Raising a lower bound a few operators at a time: 9 electrons in 7 orbitals of the ozonide ion with its O2–O3 bond stretched to 2.75 Å

The ozonide ion (O₃⁻, SMILES [O]O[O-], with its heavy atoms numbered from the left), with its O2–O3 bond stretched from 1.33 to 2.75 Å. It lies in the xy plane. Bond lengths in Å: O1–O2 1.33. We keep 9 electrons in 7 delocalized ROHF/cc-pVDZ orbitals of the doublet, named by their main parts, and freeze the other 16. Filled in the mean field: 1 = s(O2) + σ(O1–O2), 2 = s(O2) − σ(O1–O2), 3 = πz(O1–O2), 4 = p(O2). Half filled: 5 = πz*(O1–O2). Empty: 6 = p(O3), 7 = σ*(O1–O2).

Let a_p and b_p remove an up and a down electron from orbital p, and E_pq = a_p†a_q + b_p†b_q. Then H = Σ h_pq E_pq + ½ Σ (pq|rs) (E_pq E_rs − δ_qr E_ps) is defined by these rounded integrals, with h_pq = h_qp and (pq|rs) = (qp|rs) = (rs|pq). Any others are set to zero. That can drop small repulsion integrals, apart from their mean field, which we add to h. With that and the rounding, this H is only a model of the active space. Energies are in millihartree.
h11 = −5829, h22 = −5006, h33 = −4649, h44 = −4839, h55 = −3945, h66 = −1673, h77 = −4464, h12 = −8, h16 = −78, h17 = 556, h24 = 35, h26 = −149, h27 = −367, h35 = 588, h46 = −682, h67 = 45
(11|11) = 751, (11|22) = 654, (11|33) = 628, (11|44) = 677, (11|55) = 528, (11|66) = 217, (11|77) = 694, (22|22) = 672, (22|33) = 569, (22|44) = 603, (22|55) = 519, (22|66) = 217, (22|77) = 643, (33|33) = 590, (33|44) = 568, (33|55) = 528, (33|66) = 204, (33|77) = 591, (44|44) = 724, (44|55) = 441, (44|66) = 252, (44|77) = 581, (55|55) = 622, (55|66) = 182, (55|77) = 591, (66|66) = 750, (66|77) = 202, (77|77) = 742
(12|12) = 152, (13|13) = 100, (14|14) = 117, (15|15) = 38, (16|16) = 6, (17|17) = 124, (23|23) = 38, (24|24) = 46, (25|25) = 34, (26|26) = 4, (27|27) = 164, (34|34) = 26, (35|35) = 177, (37|37) = 28, (45|45) = 12, (46|46) = 44, (47|47) = 29, (57|57) = 31
(11|12) = −21, (11|16) = 11, (11|17) = −116, (11|24) = −6, (11|26) = 22, (11|27) = 53, (11|35) = −109, (11|46) = 106, (11|67) = −8, (22|12) = 23, (22|16) = 10, (22|17) = −14, (22|24) = −6, (22|26) = 23, (22|27) = 47, (22|35) = −71, (22|46) = 88, (22|67) = −5, (33|16) = 9, (33|17) = −68, (33|24) = −5, (33|26) = 19, (33|27) = 27, (33|35) = −75, (33|46) = 83, (33|67) = −7, (44|12) = 76, (44|16) = 14, (44|17) = −116, (44|24) = −6, (44|26) = 18, (44|27) = 112, (44|35) = −154, (44|46) = 108, (55|12) = −71, (55|17) = 18, (55|26) = 18, (55|27) = −85, (55|35) = 82, (55|46) = 59, (55|67) = −11, (66|12) = 19, (66|14) = 23, (66|17) = −10, (66|24) = 17, (66|26) = −17, (66|27) = 22, (66|35) = −27, (66|46) = −93, (66|67) = 16, (77|12) = −83, (77|16) = 6, (77|17) = −52, (77|24) = −5, (77|26) = 22, (77|27) = −32, (77|35) = −9, (77|46) = 88, (77|67) = −12
(12|16) = 7, (12|17) = −8, (12|27) = 121, (12|35) = −104, (12|46) = 14, (12|67) = 8, (13|15) = −46, (13|23) = 20, (13|25) = −42, (13|37) = −22, (13|57) = 31, (14|16) = 25, (14|24) = 49, (14|26) = 11, (14|47) = −36, (14|67) = −9, (15|23) = −28, (15|25) = 12, (15|37) = 22, (16|17) = −5, (16|24) = 11, (16|27) = 9, (16|35) = −9, (16|46) = 4, (16|47) = −8, (17|27) = −75, (17|35) = 86, (17|46) = −25, (23|25) = −11, (23|37) = −5, (23|57) = −15, (24|26) = 9, (25|37) = −9, (25|57) = −17, (26|46) = 8, (27|35) = −132, (27|46) = 21, (27|67) = 8, (34|36) = 5, (34|45) = −17, (34|56) = −4, (35|46) = −30, (35|67) = −5, (36|45) = −4, (46|67) = −4, (47|67) = 7

E₀ is the lowest energy of this finite-basis H for 9 electrons with total spin 1/2. ⟨H⟩ is linear in the moments γ_pq = ⟨E_pq⟩ and Γ(pq|rs) = ⟨E_pq E_rs⟩ − δ_qr γ_ps, the spin-free one- and two-electron reduced density matrices (RDMs). As H is real, we can take the state to be real, with γ_pq = γ_qp and Γ(pq|rs) = Γ(rs|pq) = Γ(qp|sr). Minimizing ⟨H⟩ over all values of the moments that meet a chosen set of necessary conditions is a semidefinite program, and gives a lower bound (the variational 2-RDM method, or bootstrap).

Our operators are the excitations E_pq, the triplet excitations M_pq = √6 b_p†a_q, the singlet pairs S_pq = b_q a_p + b_p a_q, the triplet pairs T_pq = √6 a_q a_p, the hole pairs S† and T†, and c_p = √2 a_p and c†. The square roots only clear fractions. Averaging a state over all directions of its spin leaves γ and Γ unchanged, so we always do so, for trial states too. Then γ and Γ determine the averages of our operators' products. Normal ordering gives
⟨E_pq†E_rs⟩ = δ_pr γ_qs + Γ(qp|rs)
⟨M_pq†M_rs⟩ = 3δ_pr γ_qs − Γ(qp|rs) − 2Γ(qs|rp)
⟨S_pq†S_rs⟩ = Γ(pr|qs) + Γ(ps|qr)
⟨T_pq†T_rs⟩ = Γ(pr|qs) − Γ(ps|qr)
For holes, add 2δ_pq w_rs + 2δ_rs w_pq − δ_ps w_rq − δ_rq w_ps to each Γ(pq|rs), where w = δ − γ.

The N-representability conditions that we impose are:
- Sum rules, two for the number of electrons and one for the total spin: Σ γ_pp = 9, Σ_r Γ(pq|rr) = 8γ_pq and Σ Γ(pq|qp) = −24.
- Box bounds: 0 ≤ γ_pp ≤ 2, 0 ≤ Γ(pp|qq) ≤ 4, and any other γ is within ±1 and Γ within ±2.
- ⟨A†A⟩ ≥ 0 for each single operator A above.
- The square O†O has ⟨O†O⟩ ≥ 0 for every real combination O of the operators in a chosen basis, so that their moment matrix ⟨A†B⟩ is positive semidefinite. It has a block for each type of operator, and the constant 1 counts as type E. Complete blocks give the P (S, T), Q (S†, T†) and G (E, M) conditions.

This H is small enough to diagonalize, so we do that first. To make a trial state, we take the main kets of the exact lowest state, and optimize and round their amplitudes. This trial state, which we don't normalize, gives an upper bound. In its kets, pq creates the singlet pair a_p†b_q† + a_q†b_p†, pp creates a_p†b_p†, and a lone p creates a_p†.
ψ = 200|11 22 33 44 5⟩ − 18|11 27 44 55 3⟩ − 17|11 33 44 77 5⟩ − 16|11 22 44 55 3⟩ − 11|11 22 33 46 5⟩ − 9|11 22 33 66 5⟩ − 9|11 22 46 55 3⟩ − 8|22 33 44 77 5⟩ − 7|12 33 44 77 5⟩ + 6|17 22 44 55 3⟩ − 5|11 33 44 57 2⟩ − 4|11 22 33 77 5⟩ − 4|11 22 44 77 5⟩ + 3|11 23 44 55 7⟩ − 3|11 27 33 46 5⟩ − 3|13 22 44 55 7⟩ − 2|11 22 55 66 3⟩ − 2|11 44 55 77 3⟩ − 2|17 22 33 44 5⟩ + |11 24 33 66 5⟩ + |11 46 55 77 3⟩ − |14 22 33 67 5⟩ + |17 22 33 46 5⟩
Its energy is U ≈ −24309.085, and its correlation energy, counted from its first ket, is 64. The orbitals hold 1.99, 1.96, 1.97, 1.98, 1.03, 0.01 and 0.05 electrons, each rounded separately. By the gap we mean U minus the lower bound, and by a gain or loss a rise or fall of the lower bound. We also solve with complete blocks beforehand, and use that bound and E₀ to judge our progress and decide when to stop.

We start from an empty basis, and add 38 operators by a quick search that, after each solve, takes the candidate with the highest estimated gain per operator. That gives this basis:
Block E: E11, E12, E14, E16, E17, E21, E22, E24, E26, E27, E35, E41, E42, E44, E46, E47, E53, E55, E64, E66, E67, E72, E77
Block S†: all but S14†, S16†, S24†, S26†, S34†, S36†, S37†, S45†, S46†, S47†, S56†, S66† and S67†
The bound is then −25195.

At each step we look for single operators or small groups that would rule out the current minimizer, and shortlist them, mainly by cheap estimates that use ψ. We try each candidate by solving again, and keep the one that raises the bound most per operator. Those that we show or work through are picked afterwards: the winner, and a sample that favours large gains and violations. Choices are made before rounding, and ties or very near ties are broken arbitrarily. Gains, losses and computed bounds follow from the rounded gaps, so a very small gain or loss shows as zero. Moments, matrix entries, weights and other diagnostics are each rounded from unrounded values, so they can disagree in the last digits, or show as zero when small. Numbers are computed in floating point unless they are called proved. Proved bounds are rounded outwards, and the windows between them come from the printed numbers, as do percentages. By the minimizer we mean the optimal moments, taken near their analytic centre if they aren't unique.

In tables, O combines the new operators, and perhaps some already in the basis, so that its square has a negative average at the minimizer.

Steps 1 to 6, showing only what we keep:
step | gap | add | O | ⟨O†O⟩ | in ψ | gain
1 | 886 | S37† | S13† − S37† | −4.2 | 0.01 | 284
2 | 602 | S46† | S35† − 0.9 S46† | −6.5 | 0.02 | 82
3 | 520 | E61 | E61 + 0.9 E16 − 0.9 E47 | −5.8 | 2.0 | 69
4 | 451 | E43, E45 | E45 − 0.9 E43 | −3.7 | 0.03 | 67
5 | 384 | 1 | E14 + 0.7 E67 + 0.6 E11 − 1.2 | −0.86 | 0.037 | 32
6 | 352 | E63 | E45 − 0.7 E63 | −2.0 | 1.0 | 32

The dual solution is a certificate: it writes ⟨H⟩ as the bound plus nonnegative terms, such as weighted squares. A term's slack is its value in ψ, so the slacks add up to the gap and show where the bound, or ψ, falls short. In a tight certificate, an operator's square can therefore have a large weight only if the operator nearly annihilates ψ. A certificate's split into squares isn't unique, so squares that we quote in different places can come from different splits.

Step 7. The gap is 320. We try 27 candidates, and show 12.
Slack in each block or other part of the certificate, leaving out any that rounds to zero: box bounds 140, single operators 14, E 134, S† 32.
Terms with most slack, taking at most one from each block: the square of E66 − 0.35 E46 − 0.23 E64 − 0.17 E11 + … with weight 264 has 87; 28(2 − Γ(13|25)) has 56; 18(2 + Γ(13|75)) has 36.
(a) The minimizer has Γ(13|25) = 2 (0.00 in ψ; coefficient −84 in ⟨H⟩, counting every term with this moment), γ11 = 1.95, γ55 = 0.85, Γ(13|31) = −1.88 and Γ(25|52) = −0.73. For O = E25 − E31,
⟨O†O⟩ = [γ55 + Γ(25|52)] + [γ11 + Γ(13|31)] − 2Γ(13|25) = 0.12 + 0.07 − 4.00 = −3.81, against 0.06 in ψ.
Adding E25 and E31 would constrain Γ(13|25), whose box-bound term has slack 56. They gain 53, though neither helps alone.
(b) The minimizer has Γ(34|65) = 2 (0.01 in ψ; coefficient −8 in ⟨H⟩), γ33 = 1.94, Γ(34|43) = −1.59 and Γ(56|65) = −0.54. For O = E43 − E65,
⟨O†O⟩ = [γ33 + Γ(34|43)] + [γ55 + Γ(56|65)] − 2Γ(34|65) = 0.35 + 0.31 − 4.00 = −3.34, against 1.0 in ψ.
Adding E65 would constrain Γ(34|65), whose box-bound term has slack 16. It gains 13.
(c) The minimizer has Γ(13|25) = 2 (0.00 in ψ; coefficient −84 in ⟨H⟩) and Γ(13|75) = −2 (0.00 in ψ; coefficient 62 in ⟨H⟩). For A = M15, B = M32 and C = M37,
⟨A†A⟩ = 3γ55 − 2Γ(11|55) − Γ(15|51) = 0.07
⟨A†B⟩ = −2Γ(13|25) − Γ(15|23) = −2.08, ⟨B†B⟩ = 3γ22 − 2Γ(22|33) − Γ(23|32) = 0.15
⟨A†C⟩ = −2Γ(13|75) − Γ(15|73) = 2.06, ⟨B†C⟩ = 3γ27 − Γ(23|37) − 2Γ(27|33) = −0.01, ⟨C†C⟩ = 3γ77 − 2Γ(33|77) − Γ(37|73) = 0
So O = A + 0.7B − 0.7C has ⟨O†O⟩ = −5.6, against 0.04 in ψ.
Adding M15, M32 and M37 would constrain Γ(13|25) and Γ(13|75), whose box-bound terms have slack 56 + 36 = 92. They gain 91.
Gains from other candidates: E62 → 9; E76 → 5; M15 and M32 → 55; M35 and M46 → 16; S34† → 0; S66† → 15; T12†, T17† and T35† → 90; T12† and T35† → 55; T17† and T35† → 35.
We keep M15, M32 and M37. Since M32 puts an electron into the nearly full πz(O1–O2), it nearly annihilates ψ, and its square averages to only 0.064 there. The new certificate has M32 in the square of M15 + 0.67 M32 − 0.39 M37, with weight 21, and its cross terms with M32 supply −56 of the coefficient −84 of Γ(13|25) in ⟨H⟩.

If a square averages to −v at the minimizer, forcing it up to zero should raise the bound by about kv²/2, where k is its stiffness. A new operator often gains more than that, since it allows other squares too. One extra solve gives the stiffness of every square: 1/k = gᵀ(∇²Φ)⁻¹g, where g is the gradient of that average with respect to the independent moments, and Φ = −μ Σ log det is the interior-point solver's barrier, summed over the blocks and scalar inequalities, at the central path's point with μ = gap/200. These estimates can be a poor guide, so we leave them out at steps where box bounds account for much of the gap.

Step 8. The gap is 228.7. We try 29 candidates, and show 11.
Slack by part: box bounds 49, single operators 13, E 133, M 1, S† 33.
(a) The minimizer has Γ(46|66) = 0.46 (0.01 in ψ; coefficient −186 in ⟨H⟩), Γ(44|66) = 0.96, Γ(46|64) = −0.09 and Γ(66|66) = 0. For O = S66 − 0.6 S46,
⟨O†O⟩ = 2Γ(66|66) + 0.36[Γ(44|66) + Γ(46|64)] − 2.4Γ(46|66) = 0.00 + 0.31 − 1.10 = −0.79, against 0.003 in ψ.
Adding S46 and S66 would give the enlarged matrix the lowest eigenvalue −0.59, whose eigenvector's square has stiffness 480, which suggests a gain of 84. They gain 56.0.
(b) The minimizer has Γ(23|75) = 1.94 (0.00 in ψ; coefficient −30 in ⟨H⟩), γ55 = 0.84, γ77 = 0.06, Γ(22|55) = 1.62, Γ(25|52) = −0.72, Γ(25|73) = −2, Γ(33|77) = 0.12 and Γ(37|73) = −0.06. For O = M25 + M37,
⟨O†O⟩ = [3γ55 − 2Γ(22|55) − Γ(25|52)] + [3γ77 − 2Γ(33|77) − Γ(37|73)] − 2[2Γ(23|75) + Γ(25|73)] = 0.00 + 0.00 − 3.76 = −3.76, against 0.11 in ψ.
Adding M25 would give eigenvalue −1.9 and stiffness 36, so we expect 65. It gains 22.6.
(c) The minimizer has Γ(27|35) = 0.30 (0.19 in ψ; coefficient −264 in ⟨H⟩) and Γ(27|27) = −0.32 (−0.16 in ψ; coefficient 164 in ⟨H⟩). For A = E27, B = E53, C = E72 and D = E71,
⟨A†A⟩ = γ77 + Γ(27|72) = 0.125
⟨A†B⟩ = Γ(27|35) = 0.301, ⟨B†B⟩ = γ33 + Γ(35|53) = 1.19
⟨A†C⟩ = Γ(27|27) = −0.316, ⟨B†C⟩ = Γ(27|53) = −0.07, ⟨C†C⟩ = γ22 + Γ(27|72) = 2
⟨A†D⟩ = Γ(17|27) = 0.268, ⟨B†D⟩ = Γ(17|53) = 0.08, ⟨C†D⟩ = γ12 + Γ(17|72) = −0.14, ⟨D†D⟩ = γ11 + Γ(17|71) = 1.99
So O = A − 0.2B + 0.14C − 0.1D has ⟨O†O⟩ = −0.020, against 0.021 in ψ.
Adding E71 would give eigenvalue −0.075 and stiffness 230, so we expect 0.6. It gains 19.7.
Gains from other candidates: E23 and E57 → 23.1; E25 and E37 → 23.8; E76 → 5.8; M13 → 1.1; M35 and M46 → 16.1; S14† → 2.2; S66† → 15.3; T27† and T35† → 23.6.
We keep S46 and S66. Since S46 takes an electron from the nearly empty p(O3), it nearly annihilates ψ, and its square averages to only 0.021 there. The new certificate has S46 in the square of S66 − 0.31 S46, with weight 193.

Step 9. The gap is 172.7. We try 29 candidates, and show 13.
Terms with most slack: the square of E17 + 0.74 E66 + 0.71 E35 − 0.62 E27 + … with weight 80 has 35; the square of S11† − 0.44 S12† − 0.39 S17† + 0.37 S77† + … with weight 79 has 22; 8.8(2 + Γ(25|73)) has 18.
(a) The minimizer has Γ(25|73) = −2 (0.00 in ψ; coefficient −18 in ⟨H⟩), Γ(23|75) = 2 (0.00 in ψ; coefficient −30 in ⟨H⟩), Γ(22|77) = 0.07, Γ(27|72) = 0.07, Γ(33|55) = 1.62 and Γ(35|53) = −0.78. For O = T27 − 0.7 T35,
⟨O†O⟩ = [Γ(22|77) − Γ(27|72)] + 0.49[Γ(33|55) − Γ(35|53)] − 1.4[Γ(23|75) − Γ(25|73)] = 0.00 + 1.18 − 5.60 = −4.42, against 1.5 in ψ.
Adding T27 and T35 gains 23.2.
(b) The minimizer has γ55 = 0.88, γ77 = 0.07, Γ(22|55) = 1.70, Γ(25|52) = −0.77, Γ(33|77) = 0.13 and Γ(37|73) = −0.07. For O = M25 + M37,
⟨O†O⟩ = [3γ55 − 2Γ(22|55) − Γ(25|52)] + [3γ77 − 2Γ(33|77) − Γ(37|73)] − 2[2Γ(23|75) + Γ(25|73)] = 0.01 + 0.02 − 4.00 = −3.97, against 0.11 in ψ.
Adding M25 gains 23.1.
(c) The minimizer has Γ(26|26) = −2 (0.00 in ψ; coefficient 4 in ⟨H⟩), γ22 = 1.93, γ66 = 0.51, Γ(22|22) = 1.93 and Γ(66|66) = 0.03. For O = S22† + 0.8 S66†,
⟨O†O⟩ = [4 − 4γ22 + 2Γ(22|22)] + 0.64[4 − 4γ66 + 2Γ(66|66)] + 3.2Γ(26|26) = 0.14 + 1.29 − 6.40 = −4.97, against 2.6 in ψ.
Adding S66† gains 12.4.
Gains from other candidates: E25 and E37 → 23.9; E56 → 0.4; E62 → 9.4; E74 → 4.6; E76 → 3.6; M52 → 1.5; M75 → 20.4; S22 → 8.0; S47 → 1.5; T27† and T35† → 24.0.
We keep M25, which moves an electron from πz*(O1–O2) to s(O2) − σ(O1–O2) and flips its spin. The new certificate has M25 in the square of M15 − 0.94 M37 − 0.65 M25 + 0.47 M32, with weight 10, and its cross terms with M25 supply −24 of the coefficient −30 of Γ(23|75) in ⟨H⟩.

Step 10. The gap is 149.6. We try 29 candidates, and show 13.
(a) The minimizer has Γ(26|26) = −2 (0.00 in ψ; coefficient 4 in ⟨H⟩), γ22 = 1.93, γ66 = 0.52, Γ(22|22) = 1.93 and Γ(66|66) = 0.03. For O = S22† + 0.8 S66†,
⟨O†O⟩ = [4 − 4γ22 + 2Γ(22|22)] + 0.64[4 − 4γ66 + 2Γ(66|66)] + 3.2Γ(26|26) = 0.14 + 1.27 − 6.40 = −4.99, against 2.6 in ψ.
Adding S66† would give eigenvalue −3.3 and stiffness 3.8, so we expect 21. It gains 11.5.
(b) The minimizer has Γ(26|76) = −0.0543 (0.00 in ψ; coefficient 0 in ⟨H⟩), Γ(22|77) = 0.070, Γ(27|72) = 0.070 and Γ(66|66) = 0.034. For O = S66 + 0.7 S27,
⟨O†O⟩ = 2Γ(66|66) + 0.49[Γ(22|77) + Γ(27|72)] + 2.8Γ(26|76) = 0.0680 + 0.0686 − 0.1520 = −0.0154, against 0.032 in ψ.
Adding S27 would give eigenvalue −0.054 and stiffness 98, so we expect 0.1. It gains 0.8. The new minimizer satisfies this square mainly by moving Γ(26|76) from −0.054 to −0.007.
(c) The minimizer has Γ(27|35) = 0.31 (0.19 in ψ; coefficient −264 in ⟨H⟩) and Γ(27|27) = −0.32 (−0.16 in ψ; coefficient 164 in ⟨H⟩). For A = E27, B = E53, C = E72 and D = E71,
⟨A†A⟩ = γ77 + Γ(27|72) = 0.1402
⟨A†B⟩ = Γ(27|35) = 0.312, ⟨B†B⟩ = γ33 + Γ(35|53) = 1.166
⟨A†C⟩ = Γ(27|27) = −0.325, ⟨B†C⟩ = Γ(27|53) = −0.061, ⟨C†C⟩ = γ22 + Γ(27|72) = 2
⟨A†D⟩ = Γ(17|27) = 0.250, ⟨B†D⟩ = Γ(17|53) = 0.07, ⟨C†D⟩ = γ12 + Γ(17|72) = −0.13, ⟨D†D⟩ = γ11 + Γ(17|71) = 1.97
So O = A − 0.3B + 0.15C − 0.1D has ⟨O†O⟩ = −0.011, against 0.036 in ψ.
Adding E71 would give eigenvalue −0.065 and stiffness 310, so we expect 0.7. It gains 16.2.
Gains from other candidates: E34 and E56 → 15.8; E62 → 9.4; M13 → 0.8; M35 and M46 → 15.4; S12 → 0.1; S16 → 1.3; S22 → 7.9; S36 and S45 → 11.1; S47 → 1.3; T36† and T45† → 15.4.
We keep E71, which moves an electron from s(O2) + σ(O1–O2) to σ*(O1–O2).

Step 11. The gap is 133.4. We try 29 candidates, and show 6.
The off-diagonal moments that lower the minimizer's energy most, relative to ψ, are γ17 = −0.07 (−0.02 in ψ; coefficient 1112 in ⟨H⟩), γ35 = 0.039 (0.072 in ψ; coefficient 1176 in ⟨H⟩) and Γ(27|35) = 0.31 (0.19 in ψ; coefficient −264 in ⟨H⟩).
add | lowest eigenvector of the enlarged matrix | eigenvalue −v | eigenvector's square in ψ | k | kv²/2 | gain
E62 | 0.8 E26 + 0.6 E62 − 0.2 E66 − 0.04 E16 + … | −1.4 | 0.64 | 29 | 28 | 9.6
E65 | 0.7 E43 − 0.7 E65 + 0.1 E63 − 0.03 E45 | −1.7 | 0.51 | 8.4 | 12 | 13.4
M35, M46 | 0.7 M46 + 0.7 M35 | −3.8 | 0.05 | 19 | 137 | 15.3
S22 | 0.8 S66 + 0.5 S22 − 0.05 S46 | −2.5 | 1.1 | 8.0 | 25 | 8.0
S66† | 0.7 S22† + 0.6 S66† + 0.2 S44† + 0.09 S77† + … | −3.3 | 1.5 | 3.3 | 18 | 10.8
T36†, T45† | 0.7 T36† − 0.7 T45† | −1.9 | 0.03 | 42 | 76 | 15.5
We keep E65, which moves an electron from πz*(O1–O2) to p(O3). The new certificate has E65 in the square of E43 − 0.79 E65, with weight 5.1, and its cross terms with E65 supply all of the coefficient −8 of Γ(34|65) in ⟨H⟩.

Step 12. The gap is 120.0. We try 30 candidates, and show 11.
Slack by part: box bounds 8, single operators 13, E 76, M 2, S 1, S† 20.
(a) The minimizer has Γ(26|26) = −2 (0.00 in ψ; coefficient 4 in ⟨H⟩), γ22 = 1.92, γ66 = 0.48, Γ(22|66) = 0.83 and Γ(26|62) = −0.38. For O = M26 − 0.7 M62,
⟨O†O⟩ = [3γ66 − 2Γ(22|66) − Γ(26|62)] + 0.49[3γ22 − 2Γ(22|66) − Γ(26|62)] + 4.2Γ(26|26) = 0.16 + 2.20 − 8.40 = −6.04, against 2.9 in ψ.
Adding M26 and M62 would give eigenvalue −4.0 and stiffness 3.5, so we expect 28. They gain 6.8, though neither helps alone.
(b) The minimizer has Γ(22|22) = 1.92 and Γ(66|66) = 0.03. For O = S22† + 0.8 S66†,
⟨O†O⟩ = [4 − 4γ22 + 2Γ(22|22)] + 0.64[4 − 4γ66 + 2Γ(66|66)] + 3.2Γ(26|26) = 0.16 + 1.37 − 6.40 = −4.87, against 2.6 in ψ.
Adding S66† would give eigenvalue −3.3 and stiffness 3.3, so we expect 18. It gains 10.8.
(c) The minimizer has Γ(34|63) = −0.64 (0.10 in ψ; coefficient 10 in ⟨H⟩), Γ(44|66) = 0.70 (0.01 in ψ), γ33 = 1.93, Γ(33|33) = 1.87, Γ(33|46) = −0.28 and Γ(46|64) = 0.01. For O = M33 − M46,
⟨O†O⟩ = [3γ33 − 3Γ(33|33)] + [3γ66 − 2Γ(44|66) − Γ(46|64)] + 2[Γ(33|46) + 2Γ(34|63)] = 0.18 + 0.03 − 3.12 = −2.91, against 0.11 in ψ.
Adding M33 and M46 would give eigenvalue −1.5 and stiffness 4.2, so we expect 4.7. They gain 2.4, though neither helps alone.
Gains from other candidates: E34 and E36 → 2.6; E62 → 9.5; E74 → 6.5; M52 → 1.4; M75 → 1.5; S22 → 8.0; S44 → 9.2; T34†, T36† and T45† → 4.5.
We keep S66†, which puts a singlet pair into p(O3).

Step 13. The gap is 109.2. We try 29 candidates, and show 8.
Terms with most slack: the square of E17 + 0.98 E35 + 0.82 E66 − 0.8 E27 + … with weight 57 has 23; the square of S11† + 0.6 S22† + 0.58 S55† − 0.55 S17† + … with weight 32 has 15.
(a) The minimizer has γ12 = −0.04 (0.02 in ψ; coefficient −16 in ⟨H⟩) and γ77 = 0.081 (0.047 in ψ). For A = T17† and B = T27†,
⟨A†A⟩ = 6 − 3γ11 − 3γ77 + Γ(11|77) − Γ(17|71) = 0
⟨A†B⟩ = −3γ12 + Γ(12|77) − Γ(17|72) = 0.22, ⟨B†B⟩ = 6 − 3γ22 − 3γ77 + Γ(22|77) − Γ(27|72) = 0
So O = A − B has ⟨O†O⟩ = −0.44, against 0.005 in ψ.
Adding T17† and T27† would give eigenvalue −0.22 and stiffness 250, so we expect 6.1. They gain 9.6.
(b) The minimizer has Γ(67|67) = 0.98 (0.00 in ψ; coefficient 0 in ⟨H⟩), Γ(66|66) = 0.02 and Γ(77|77) = 0.00. For O = S66 − S77,
⟨O†O⟩ = 2Γ(66|66) + 2Γ(77|77) − 4Γ(67|67) = 0.04 + 0.00 − 3.92 = −3.88, against 0.05 in ψ.
Adding S77 would give eigenvalue −1.9 and stiffness 3.3, so we expect 6.0. It gains 3.5.
(c) The minimizer has γ55 = 0.90 (1.03 in ψ). For A = M13, B = M25 and C = M15,
⟨A†A⟩ = 3γ33 − 2Γ(11|33) − Γ(13|31) = 0.05
⟨A†B⟩ = −2Γ(12|53) − Γ(13|52) = 0.055, ⟨B†B⟩ = 3γ55 − 2Γ(22|55) − Γ(25|52) = 0.08
⟨A†C⟩ = 3γ35 − 2Γ(11|35) − Γ(13|51) = −0.024, ⟨B†C⟩ = −2Γ(12|55) − Γ(15|52) = 0.063, ⟨C†C⟩ = 3γ55 − 2Γ(11|55) − Γ(15|51) = 0.07
So O = A − B + 0.9C has ⟨O†O⟩ = −0.080, against 0.19 in ψ.
Adding M13 would give eigenvalue −0.048 and stiffness 130, so we expect 0.1. It gains 0.5.
Gains from other candidates: E74 → 8.8; M57 → 2.5; M67 and M76 → 2.8; S26 → 7.8; S27 → 0.8.
We keep E74, which moves an electron from p(O2) to σ*(O1–O2). The new certificate has E74 in the square of E14 − 0.92 E47 + 0.5 E16 − 0.21 E74 + …, with weight 50, and its cross terms with E74 supply 20 of the coefficient 29 of Γ(47|47) in ⟨H⟩.

Step 14. The gap is 100.4. We try 30 candidates, and show 9.
(a) The minimizer has Γ(66|67) = −0.22 (0.00 in ψ; coefficient 32 in ⟨H⟩), Γ(66|66) = 0.03, Γ(66|77) = 0.09 and Γ(67|76) = 0.05. For O = S66 + 0.9 S67,
⟨O†O⟩ = 2Γ(66|66) + 0.81[Γ(66|77) + Γ(67|76)] + 3.6Γ(66|67) = 0.06 + 0.11 − 0.79 = −0.62, against 0.009 in ψ.
Adding S67 would give eigenvalue −0.39 and stiffness 68, so we expect 5.2. It gains 4.2.
(b) The minimizer has Γ(26|66) = 0.18 (0.00 in ψ; coefficient −34 in ⟨H⟩), Γ(22|66) = 0.71 and Γ(26|62) = −0.32. For O = S66 − 0.6 S26,
⟨O†O⟩ = 2Γ(66|66) + 0.36[Γ(22|66) + Γ(26|62)] − 2.4Γ(26|66) = 0.06 + 0.14 − 0.43 = −0.23, against 0.012 in ψ.
Adding S26 would give eigenvalue −0.21 and stiffness 170, so we expect 3.7. It gains 6.7.
Gains from other candidates: M52 → 1.5; M57 → 2.4; M67 and M76 → 0.9; M75 → 1.6; S55 → 0.1; S77 → 1.1; T17† and T27† → 10.6.
We keep S26, which takes a singlet pair from s(O2) − σ(O1–O2) and p(O3). The new certificate has S26 in the square of S66 − 0.35 S46 − 0.08 S26, with weight 208, and its cross terms with S26 supply 11 of the coefficient 16 of Γ(26|64) in ⟨H⟩.

Step 15. The gap is 93.7. We try 31 candidates, and show 12.
(a) The minimizer has Γ(67|67) = 0.70 (0.00 in ψ; coefficient 0 in ⟨H⟩), γ66 = 0.38, γ77 = 0.08, Γ(66|77) = 0.10 and Γ(67|76) = 0.03. For O = M67 + 0.8 M76,
⟨O†O⟩ = [3γ77 − 2Γ(66|77) − Γ(67|76)] + 0.64[3γ66 − 2Γ(66|77) − Γ(67|76)] − 4.8Γ(67|67) = 0.01 + 0.58 − 3.36 = −2.77, against 0.16 in ψ.
Adding M67 and M76 would give eigenvalue −1.7 and stiffness 0.84, so we expect 1.2. They gain 1.0, though neither helps alone.
(b) For O = E67 − 0.8 E76,
⟨O†O⟩ = [γ77 + Γ(67|76)] + 0.64[γ66 + Γ(67|76)] − 1.6Γ(67|67) = 0.11 + 0.26 − 1.12 = −0.75, against 0.053 in ψ.
Adding E76 would give eigenvalue −0.59 and stiffness 10, so we expect 1.7. It gains 5.5.
(c) The minimizer has Γ(66|66) = 0.03 and Γ(77|77) = 0. For O = S66 − S77,
⟨O†O⟩ = 2Γ(66|66) + 2Γ(77|77) − 4Γ(67|67) = 0.06 + 0.00 − 2.80 = −2.74, against 0.05 in ψ.
Adding S77 would give eigenvalue −1.5 and stiffness 2.1, so we expect 2.4. It gains 2.3.
Gains from other candidates: M23 → 0.6; M57 → 2.4; M66, M67 and M76 → 3.5; S44 → 4.7; S47 → 1.8; S55 → 0.1; S67 → 3.7; S45† → 0.0; T17† and T27† → 10.4.
We keep E76, which moves an electron from p(O3) to σ*(O1–O2).

Step 16. The gap is 88.2. We try 30 candidates, and show 9.
Off the diagonal, the energy is lowered most by Γ(35|44) = 0.31 (0.15 in ψ; coefficient −308 in ⟨H⟩), γ27 = 0.10 (0.04 in ψ; coefficient −734 in ⟨H⟩), Γ(12|44) = −0.18 (0.03 in ψ; coefficient 152 in ⟨H⟩) and Γ(27|35) = 0.30 (0.19 in ψ; coefficient −264 in ⟨H⟩).
add | eigenvector | −v | in ψ | k | kv²/2 | gain
E25, E37, E57 | 0.7 E37 − 0.6 E57 + 0.4 E25 | −0.49 | 0.016 | 37 | 4.4 | 3.9
M13 | 0.6 M13 + 0.6 M15 + 0.4 M32 − 0.3 M25 + … | −0.047 | 0.049 | 250 | 0.3 | 0.5
M23, M57, M75 | 0.8 M57 − 0.4 M75 − 0.3 M23 + 0.3 M37 + … | −1.0 | 0.50 | 8.4 | 4.2 | 5.3
M57 | 0.7 M57 + 0.5 M25 + 0.5 M37 + 0.07 M32 + … | −0.41 | 0.055 | 35 | 2.9 | 2.7
S44 | S66 + 0.2 S44 − 0.2 S46 − 0.03 S26 | −0.14 | 0.11 | 240 | 2.4 | 5.6
S55 | 0.7 S55 − 0.7 S66 + 0.08 S46 + 0.04 S26 | −0.18 | 0.070 | 4.4 | 0.1 | 0.1
S55, S77 | 0.7 S55 + 0.7 S77 − 0.2 S66 + … | −1.1 | 0.08 | 8.8 | 5.3 | 4.3
S36† | 0.7 S36† − 0.5 S37† + 0.4 S23† + 0.3 S25† + … | −0.11 | 0.023 | 0.22 | <0.1 | 0.0
T17†, T27† | 0.7 T17† − 0.7 T27† | −0.21 | 0.002 | 310 | 6.8 | 10.2
We keep S44, which takes a singlet pair from p(O2). To see why S66 and S44 go together, note that S66|11 22 33 66 5⟩ = S44|11 22 33 44 5⟩. These kets have amplitudes −9 and 200 in ψ, so they cancel in S66 + 0.045 S44. Its square averages to 0.0012 in ψ, against 0.0082 for S66 alone. The new certificate has S44 in the square of S66 − 0.35 S46 − 0.09 S26 + 0.03 S44, with weight 205, and its cross terms with S44 supply 28 of the coefficient 44 of Γ(46|46) in ⟨H⟩.

Step 17, showing only what we keep:
step | gap | add | O | ⟨O†O⟩ | in ψ | gain
17 | 82.6 | T17†, T27† | T17† − T27† | −0.42 | 0.005 | 10.5

Step 18. The gap is 72.1. We try 31 candidates, and show 4.
Gains from some candidates: M35 and M66 → 0.4; M57 → 3.0; S24 → 2.4; S55 and S77 → 5.0.
A larger group can help where its members can't. So when progress is slow, we may also add many of a block's operators at once, and repeatedly drop those that the certificate needs least. Of the groups along the way that are small enough for one step (never over 14) and keep over 15% of the gain that the pruning starts with, we take the one that gains most per operator. Blocks that are hardly violated or lack fewer than four operators are left out. A dash means that the operators added gain too little to be worth pruning, or that pruning left no such group.
block | lowest eigenvalue if complete | missing operators | gain from all | group left by pruning | its gain | per operator
E | −0.94 | 18 | 24.8 | E23, E33, E52, E57, E75 | 9.4 | 1.9
M | −1.9 | 45 | 47.0 | M11, M22, M77 | 9.0 | 3.0
S | −1.3 | 24 | 22.1 | S22, S25, S55, S57, S77 | 8.5 | 1.7
S† | −1.0 | 10 | 20.5 | S14†, S24† | 5.5 | 2.8
T | −0.26 | 21 | 2.8 | – | – | –
T† | −0.65 | 19 | 23.0 | T13†, T15†, T23†, T25†, T37†, T57† | 8.6 | 1.4
We keep M11, M22 and M77.

Steps 19 to 21, showing only what we keep:
step | gap | add | O | ⟨O†O⟩ | in ψ | gain
19 | 63.1 | S24 | S66 + 0.4 S24 | −0.22 | 0.30 | 3.1
20 | 60.0 | M57 | M57 + 0.9 M25 + 0.8 M37 | −0.78 | 0.12 | 3.0
21 | 57.0 | S67 | S66 + 0.9 S67 | −0.28 | 0.009 | 2.4

Step 22. The gap is 54.6. We try 31 candidates, and show 4.
Slack by part: single operators 4, E 35, M 2, S† 14.
Terms with most slack: the square of E35 + 0.9 E17 − 0.73 E27 + 0.63 E66 + … with weight 78 has 11; the square of S11† + 0.86 S55† + 0.82 S22† + 0.66 S33† + … with weight 29 has 7.
Gains from some candidates: E36 and E56 → 0.6; M35 and M66 → 0.7; S55 and S77 → 3.8; T36† and T45† → 2.4.
We again try pruning whole blocks.
block | lowest eigenvalue if complete | missing operators | gain from all | group left by pruning | its gain | per operator
E | −1.0 | 18 | 18.3 | E33, E52, E57, E75 | 4.5 | 1.1
M | −2.0 | 41 | 30.8 | M17, M21, M27, M33, M35, M44, M46, M53, M71, M72, M75 | 21.3 | 1.9
S | −1.2 | 22 | 15.1 | S22, S25, S57, S77 | 3.5 | 0.88
S† | −1.0 | 10 | 18.4 | S14†, S47† | 4.3 | 2.2
T | −0.37 | 21 | 0.1 | – | – | –
T† | −0.84 | 19 | 15.4 | T36†, T45† | 2.4 | 1.2
We keep S14† and S47†.

Steps 23 to 25, showing only what we keep:
step | gap | add | O | ⟨O†O⟩ | in ψ | gain
23 | 50.3 | S24† | S24† + 0.6 S14† − 0.5 S44† | −0.086 | 0.0017 | 1.9
24 | 48.4 | S55, S77 | S55 + S77 | −2.3 | 0.17 | 3.6
25 | 44.8 | M33, M46 | M33 − M46 | −2.7 | 0.11 | 3.5

At step 23 we also tried adding many operators at once and pruning them, but got no better small group. With 35 operators added, the bound is −24350.4 and the gap is 41.3. We stop here to keep the program small.

To judge what completing one block would gain, we can add up kv²/2 over the negative eigenvectors that it would have at the last minimizer:
block | lowest eigenvalue | Σ kv²/2 | gain
E | −0.93 | 0.9 | 12.5
M | −2.1 | 1.3 | 20.3
S | −0.90 | 1.7 | 9.0
S† | −0.66 | 0.5 | 10.5
T | −0.74 | 0.6 | 0.3
T† | −0.54 | 0.2 | 9.7
Completing every block, which gives all of P, Q and G, would leave a gap of 12.17. Adding the T1 and T2 conditions as well, ⟨O†O + OO†⟩ ≥ 0 for every cubic O, would leave 3.31.

The sum-of-squares certificate for the conditions that we chose, rounded to rational numbers and verified in exact arithmetic, proves E₀ ≥ −24350.4. These are some of its main squares:
weight | operator | slack
338 | E17 − 0.37 E27 + 0.16 E55 + 0.15 E53 + … | 2.5
279 | E27 + 0.43 E12 − 0.3 E35 − 0.44 + … | 3.8
143 | E35 + 0.54 E55 + 0.3 E77 − 0.68 + … | 4.6
142 | S11† − 0.31 S17† + 0.21 S44† + 0.18 S33† + … | 1.4
95 | E77 + 0.58 E22 + 0.46 E11 − 2.08 + … | 2.4
76 | S22† + 0.14 S77† + 0.12 S44† + 0.09 S55† + … | 1.0
Note that E17|17 22 44 55 3⟩ = −2 E53|11 22 33 44 5⟩ and E17|13 22 44 55 7⟩ = E53|11 22 33 44 5⟩. In ψ, |17 22 44 55 3⟩, |13 22 44 55 7⟩ and |11 22 33 44 5⟩ have amplitudes 6, −3 and 200, so they cancel in E17 + 0.075 E53. Its square averages to 0.0063 in ψ, against 0.011 for E17 alone.

With the trial state, we have proved −24350.4 ≤ E₀ ≤ −24309.0, a window of 41.4, or 65% of ψ's correlation energy. Our earlier diagonalization gave E₀ ≈ −24310.8, so the lower bound is off by 39.6 and the upper by 1.8.